Partition function of an Ising spin glass on a wheel of 6 spokes

Spins σ = ±1 on sites a to g have H = −ΣJσσ′ over 12 bonds.
J = 1: ag
J = −1: ac, bc, de
J = 2: ad, ae, af, bg, ef, fg
J = −2: ab, cd
Bound ln Z at kT = 3.

Bounds are rounded outwards (lower ones down, upper ones up), and the gaps between them come from the printed numbers.

As a trial state, keep only the tree ad, af, bg, cd, ef, fg. Correlations multiply along it, with t₁ = tanh(1/3) = 0.3215 and t₂ = tanh(2/3) = 0.5828, so the other bonds' J⟨σσ⟩ are: ab via fg, −2t₂³; ac via d, t₂²; ae via f, 2t₂²; ag via f, t₂²; bc via gfad, t₂⁵; de via af, −t₂³. Gibbs–Bogoliubov adds (4t₂² − 3t₂³ + t₂⁵)/T to 7 ln 2 + 6 ln cosh(2/3), so ln Z ≥ 6.374. Retuning the tree's correlations gives 6.479, with af moving most, to 0.80.

If a random tree contains each bond with probability ρ, then H is the mean of tree models with couplings J/ρ, and convexity bounds ln Z from above. With the two trees
ab, ac, ae, af, ag, cd
ad, bc, bg, de, ef, fg
equally likely, ln Z ≤ 7 ln 2 + 4 ln cosh(4/3) + 2 ln cosh(2/3) ≤ 8.097. Weighting all spanning trees by Π|J| makes ρ = |J| times the effective resistance: it runs from 17/57 on ag to 37/57 on cd. That gives 8.009.

Any n sites can hold Σρ ≤ n − 1, and within that limit the best ρ evens out |J|/ρ. The densest part is the whole graph, with Σ|J| = 20 for six tree bonds. So ln Z ≤ 7 ln 2 + 6 ln cosh(10/9) ≤ 7.978, whatever the signs.

Splitting Z by the relative signs of some spins merges them into one, which feels the sum of their fields. Each line bounds one branch's ln Z with its own best ρ, after any constant ΣJσσ′/T among the merged spins.
a = g: field −c + 2d + 2e + 4f; 1/3 + 6 ln 2 + 2 ln cosh(4/3) + 2 ln cosh(1) + ln cosh(1/3) ≤ 6.830
a = −g: field −4b − c + 2d + 2e; −1/3 + 6 ln 2 + ln cosh(4/3) + 3 ln cosh(1) + ln cosh(2/3) ≤ 6.042
a = g = d: field −3c + e + 4f; 1 + 5 ln 2 + ln cosh(4/3) + 2 ln cosh(1) + ln cosh(1/3) ≤ 6.0953
a = g = −d: field c + 3e + 4f; −1/3 + 5 ln 2 + 2 ln cosh(3/2) + 2 ln cosh(1/3) ≤ 4.9524
a = −g = d: field −4b − 3c + e; 1/3 + 5 ln 2 + 2 ln cosh(4/3) + ln cosh(2/3) + ln cosh(1/3) ≤ 5.4759
a = −g = −d: field −4b + c + 3e; −1 + 5 ln 2 + ln cosh(4/3) + ln cosh(1) + 2 ln cosh(2/3) ≤ 4.0219
a = g = d = b: field −4c + e + 4f; 1 + 4 ln 2 + 2 ln cosh(4/3) + ln cosh(1) ≤ 5.6211
a = g = d = −b: field −2c + e + 4f; 1 + 4 ln 2 + ln cosh(4/3) + ln cosh(1) + ln cosh(2/3) ≤ 5.1213
a = g = −d = b: field 3e + 4f; −1/3 + 4 ln 2 + 2 ln cosh(3/2) ≤ 4.1502
a = g = −d = −b: field 2c + 3e + 4f; −1/3 + 4 ln 2 + 2 ln cosh(3/2) + ln cosh(2/3) ≤ 4.3577
a = −g = d = b: field −4c + e; −1 + 4 ln 2 + ln cosh(4/3) + ln cosh(2/3) + ln cosh(1/3) ≤ 2.7420
a = −g = d = −b: field −2c + e; 5/3 + 4 ln 2 + 2 ln cosh(2/3) + ln cosh(1/3) ≤ 4.9088
a = −g = −d = b: field 3e; −7/3 + 4 ln 2 + ln cosh(1) + ln cosh(2/3) ≤ 1.0806
a = −g = −d = −b: field 2c + 3e; 1/3 + 4 ln 2 + ln cosh(1) + 2 ln cosh(2/3) ≤ 3.9547
The table sums Z over the branches, giving each its own retuned tree for the lower bound. The spins are picked greedily for the upper bound, in an untimed search. Gaps are relative to ln Z − 7 ln 2, which by enumeration is 1.804.
spins merged | ln Z ≥ | ln Z ≤ | gap | time
ag | 6.610 | 7.205 | 33% | 0.05 s
agd | 6.649 | 6.780 | 7.3% | 0.08 s
agdb | 6.651 | 6.674 | 1.3% | 0.07 s

Of six rings of 3 bonds, abc, abg and ade are frustrated; of six rings of 4 bonds, abcd, abgf, acde and adef are frustrated. Enumeration gives the levels −14 (×2), −12 (×2), −10 (×4), −8 (×12), … and ln Z = 6.656. Bethe's choice ρ = 1 gives 6.730, which the bounds already show to be too high. At other temperatures, without branching, ln Z is bounded as follows.
T | tree ≥ | exact | reweighted ≤
12 | 4.94 | 4.98 | 5.09
6 | 5.24 | 5.35 | 5.74
3/2 | 10.37 | 10.46 | 14.10
3/4 | 19.43 | 19.44 | 27.37